16 bosons on Haldane's sphere at 2l = 6 with Coulomb repulsion

N = 16 bosons share the 7 orbitals of one Landau level on a sphere, a finite shell with l = 3. That is the value 2l = (1/2) N − 2 of the Read–Rezayi ν = 2 state. With n_m the number of pairs of angular momentum 2l − m (m even), and Haldane's pseudopotentials V_m as coefficients,
H = 1.0196 n₀ + 0.4149 n₂ + 0.3336 n₄ + 0.3109 n₆.
These are the rounded values for 1/r (in units of e²/εℓ) in the n = 0 Landau level, with r the chord in magnetic lengths ℓ and radius √3. There is no neutralizing background. Bound the ground-state energy E.

Bounds are rounded outwards (lower ones down, upper ones up), and the certificate's constant down. Gaps come from the printed numbers.

The 4 numbers n_m ≥ 0 sum to 120. Spread evenly over the pair states they give 81.29, the mean energy of all 74,613 states. The occupations 4008004 of the L_z orbitals give E ≤ 69.34. An unrestricted condensate (30 ms) gives E ≤ 70.63. The best vector in 2,137 occupation states (70 ms) gives E ≤ 66.14. Gaps to the best upper bound are given as shares of the 15.15 gained below that mean.

Minimizing ⟨H⟩ over mean n_m, under conditions that every state obeys, bounds E from below. The rank-k density multipole has the square G_k = 16 + 2 Σ R_k(m) n_m ≥ 0, where the 6j symbol in R_k(m) = 7(−1)^m{3 3 6−m; 3 3 k} makes it a polynomial in x = (6 − m)(7 − m)/24 − 1: R₁ = x, R₂ = (24 x² + x − 8)/15.
With G₁ alone, the minimum 57.70 has n₀ = 144/11 and n₂ ≈ 106.91, where R₁ ≈ 0.750, −0.167 and G₁ = 0. Dually, with rounded multipliers, every V_m ≥ 0.5248 + 0.6597 R₁, and Σ R_k n_m ≥ −8, so E ≥ 120·0.5248 − 8·0.6597 ≥ 57.69.
With G₁ and G₂ alone, the minimum 65.34 has n₀ ≈ 28.68, n₂ = 816/11 and n₆ = 120/7, where R₂ ≈ 0.417, −0.500, 1.000 and G₁ = G₂ = 0. Dually, again with rounded multipliers, every V_m ≥ 0.5885 + 0.4686 R₁ + 0.1910 R₂, so E ≥ 120·0.5885 − 8·0.6596 ≥ 65.34.
Each row gives the bound, and the multipole that its minimum violates most, both from unrounded n_m.
conditions | E ≥ | gap | worst multipole | time
G_k, k ≤ 1 | 57.70 | 56% | G₂ = −80 | <1 ms
G_k, k ≤ 2 | 65.34 | 5.3% | all ≥ 0 | <1 ms
Onsager's choice, subtracting the potential's own multipole expansion, gives 62.87 (gap 22%).

A rounded certificate for the full linear program subtracts
0.2343 G₁ + 0.0955 G₂
from H, leaving the constant −5.27680 and pair energies ≥ 0.58850. So E ≥ 120·0.58850 − 5.27680 ≥ 65.34. The best trial state's excess of 0.80 over that sits, by unrounded values, in G₂ (71%) and n₄ (29%).

In all, 65.34 ≤ E ≤ 66.14.

The mean n_m at each optimum, and the structure factor from all the unrounded n_m (uncertified):
m | x | spread evenly | linear program | best trial
0 | 0.75 | 55.71 | 28.68 | 30.39
2 | −0.17 | 38.57 | 74.18 | 68.67
4 | −0.75 | 21.43 | 0 | 6.38
6 | −1.00 | 4.29 | 17.14 | 14.56
G_k/16 for k = 1, …, 6, linear program: 0, 0, 1.00, 7.85, 1.27, 3.57.
Best trial: 0.00, 0.36, 1.38, 6.80, 1.75, 3.55.

Adding ⟨H⟩ ≤ 66.14 and extremizing each quantity proves that every ground state has 28.67 ≤ ⟨n₀⟩ ≤ 30.68, 63.36 ≤ ⟨n₂⟩ ≤ 74.19, 66.68 ≤ ⟨G₄⟩ ≤ 125.96 and G₁ ≤ 3.40. As L(L + 1) = 12 G₁, its angular momentum is L ≤ 5, out of a possible 48.